Bounds on the magnetization curve of the mixed-spin (1/2, 1) Heisenberg antiferromagnet on the triangle-decorated triangular lattice, J = (1, 1)

Spins 1/2 (A sites) and 1 (B sites) sit on the infinite triangular lattice with an extra site joined to both ends of every bond. Its 2D cell has four sites (A, B1 to B3), and A(1,0) is A shifted by (1,0) cells. Each cell's nine bonds form two symmetry classes:
class 1, J₁ = 1: A–A(1,0), A–A(0,1), A–A(1,−1) (original bonds, making a connected net)
class 2, J₂ = 1: A–B1, A–B1(1,−1), A–B2, A–B2(0,1), A–B3, A–B3(−1,0) (making a connected net)
H = Σ J Sᵢ·Sⱼ − h Σ Sᶻᵢ counts each bond once, with ħ = 1. Bound the ground-state energy per site e at every h ≥ 0, and the field h* at which all spins become polarized.

Decimal bounds and ranges are rounded outwards (lower ends down, upper ends up). Gaps and the trial energy's size come from the rounded bounds.

Let c₁, c₂ be the mean of ⟨S·S⟩ over each class, and m that of ⟨Sᶻ⟩, which by site letter is m = (1/4)m(A) + (3/4)m(B). Then e = (3/4)c₁ + (3/2)c₂ − hm. A piece with total spin T has Tᶻ ≤ T, so any rising line under its levels, plotted against T, is an operator inequality in Tᶻ. Averaged over the piece's symmetry copies, it holds for these means in any state. S₁, S₂, … are a piece's spins as listed, and a sum of spins shares its letter with its quantum number.

The bond A–A(1,0) has levels −3/4, 1/4 at T = 0, 1, so c₁ ≥ max[−3/4, 2m(A) − 3/4].
The bond A–B1 has levels −1, 1/2 at T = 1/2, 3/2, so c₂ ≥ max[−1, (3/2)m(A) + (3/2)m(B) − 7/4].
(a) On the triangle {A, A(1,0), B3}, T = S₁+S₂+S₃ gives S₁·S₂ + S₁·S₃ + S₂·S₃ = (1/2)T(T+1) − 7/4. Its lowest level for each T is −7/4, −3/4, 5/4 at T = 0, 1, 2, and Tᶻ averages to 2m(A) + m(B). So
  c₁ + 2c₂ ≥ max[−7/4, 2m(A) + m(B) − 7/4, 4m(A) + 2m(B) − 11/4].
(b) On the bow tie {A, A(0,−1), B2, A(−1,1), B1}, K = S₂+S₃, L = S₄+S₅, M = K+L and T = S₁+M give 3S₁·M + S₄·S₅ + S₂·S₃ = (3/2)T(T+1) − (3/2)M(M+1) + (1/2)L(L+1) + (1/2)K(K+1) − 31/8. Its lowest level for each T is −5, −5, −5, 11/2 at T = 1/2, 3/2, 5/2, 7/2, and Tᶻ averages to 3m(A) + 2m(B). So
  6c₁ + 8c₂ ≥ max[−5, (63/2)m(A) + 21m(B) − 125/4].
(c) On the six-arm star {A, B1, B2, B3, B2(0,1), B3(−1,0), B1(1,−1)}, K = S₂+…+S₇ and T = S₁+K give S₁·K = (1/2)T(T+1) − (1/2)K(K+1) − 3/8. Its lowest level for each T is −1, −3/2, −2, −5/2, −3, −7/2, 3 at T = 1/2, 3/2, 5/2, 7/2, 9/2, 11/2, 13/2, and Tᶻ averages to m(A) + 6m(B). So
  6c₂ ≥ max[−7/2, (13/2)m(A) + 39m(B) − 157/4].
(d) On the triangle {A, A(1,0), A(0,1)}, T = S₁+S₂+S₃ gives S₁·S₂ + S₁·S₃ + S₂·S₃ = (1/2)T(T+1) − 9/8. Its lowest level for each T is −3/4, 3/4 at T = 1/2, 3/2, and Tᶻ averages to 3m(A). So
  3c₁ ≥ max[−3/4, (9/2)m(A) − 3/2].

Minimizing e under these, with c₁ ≤ 1/4, c₂ ≤ 1/2, |m(A)| ≤ 1/2 and |m(B)| ≤ 1, gives a broken line:
h | optimal c₁, c₂ | optimal m(A), m(B) | e ≥
0 to 143/43 | −1/18, −7/12 | −7/33, 377/396 | −11/12 − (349/528)h
143/43 to 143/23 | −1/4, −7/16 | −49/286, 1107/1144 | −27/32 − (3125/4576)h
143/23 to 26/3 | −1/4, −1/4 | 5/286, 138/143 | −9/16 − (833/1144)h
26/3 to 67/6 | −1/4, 29/396 | 1/6, 98/99 | −41/528 − (69/88)h
above 67/6 | 1/4, 1/2 | 1/2, 1 | 15/16 − (7/8)h
As e is concave in h, and its slope is at least −7/8, only the corners need proof, each by a positive combination of the inequalities:
  h = 0: e = (1/4)(3c₁ + 4c₂) + (1/2)c₂ ≥ −5/8 − 7/24 = −11/12
  h = 143/43: e = (39/172)(c₁ + 2c₂ − 2m(A) − m(B)) + (15/86)(3c₁ + 4c₂) + (5/172)(12c₂ − 13m(A) − 78m(B)) ≥ −273/688 − 75/172 − 785/344 = −2143/688
  h = 143/23: e = (39/92)(c₁ + 2c₂ − 2m(A) − m(B)) + (5/92)(12c₂ − 13m(A) − 78m(B)) + (15/46)c₁ ≥ −273/368 − 785/184 − 15/184 = −1873/368
  h = 26/3: e = (13/44)(c₁ + 2c₂ − 4m(A) − 2m(B)) + (5/66)(12c₂ − 13m(A) − 78m(B)) + (5/11)c₁ ≥ −13/16 − 785/132 − 5/44 = −3629/528
  h = 67/6: e = (1/8)(c₁ + 2c₂ − 4m(A) − 2m(B)) + (5/48)(12c₂ − 13m(A) − 78m(B)) + (5/16)(2c₁ − 3m(A)) ≥ −11/32 − 785/96 − 5/16 = −53/6

Trial states give upper bounds. In the cone state the spins have azimuth 0° at A, 180° at B1, 180° at B2, 180° at B3 in every cell, and one polar angle θ. So e ≤ −(9/16) sin²θ + (15/16) cos²θ − (7/8)h cos θ, which is least at cos θ = (7/24)h, up to 1.
State 1 has A down and the rest up: c₁ = 1/4, c₂ = −1/2 and m = 5/8, so e ≤ −9/16 − (5/8)h.
State 2 has all spins up: c₁ = 1/4, c₂ = 1/2 and m = 7/8, so e ≤ 15/16 − (7/8)h.

The pieces are added one at a time below. Gaps are relative to 0.562, the size of the trial energy at h = 0. The last column is what the inequalities allow once e is at most the trial energy, before that is rounded.
h | e ≥ from bonds | with (a) | with (b) | with (c) | with (d) | e ≤ | gap | m over its saturated value
0 | −2.063 | −1.313 | −1.032 | −0.917 | −0.917 | −0.562 (state 1) | 63% | ≤ 0.84
2 | −3.313 | −2.563 | −2.344 | −2.239 | −2.239 | −1.812 (state 1) | 76% | 0.51 to 0.87
4 | −4.563 | −3.813 | −3.688 | −3.606 | −3.576 | −3.062 (state 1) | 91% | 0.61 to 0.93
6 | −5.813 | −5.063 | −5.063 | −5.063 | −4.942 | −4.312 (state 2) | 112% | 0.64 to 1.00
8 | −7.063 | −6.563 | −6.563 | −6.563 | −6.388 | −6.062 (state 2) | 58% | 0.73 to 1.00
10 | −8.438 | −8.063 | −8.063 | −8.063 | −7.919 | −7.812 (state 2) | 19% | 0.82 to 1.00

Above h = 67/6 the lower bound equals the polarized state's energy, so h* ≤ 67/6. The cone is lower than that state up to h = 24/7. Small tilts εu, with u = 9, 0, −1, 0 on A, B1, B2, B3 and reversed with each step along the first axis, do better. As Σ(uᵢ − uⱼ)² is 648 and 524 by class, they change a cell's energy by ε²/2 times hΣSᵢuᵢ² − ΣJSᵢSⱼ(uᵢ − uⱼ)² = (83/2)h − 424, which is negative for h < 848/83. So 10.216 ≤ h* ≤ 11.167.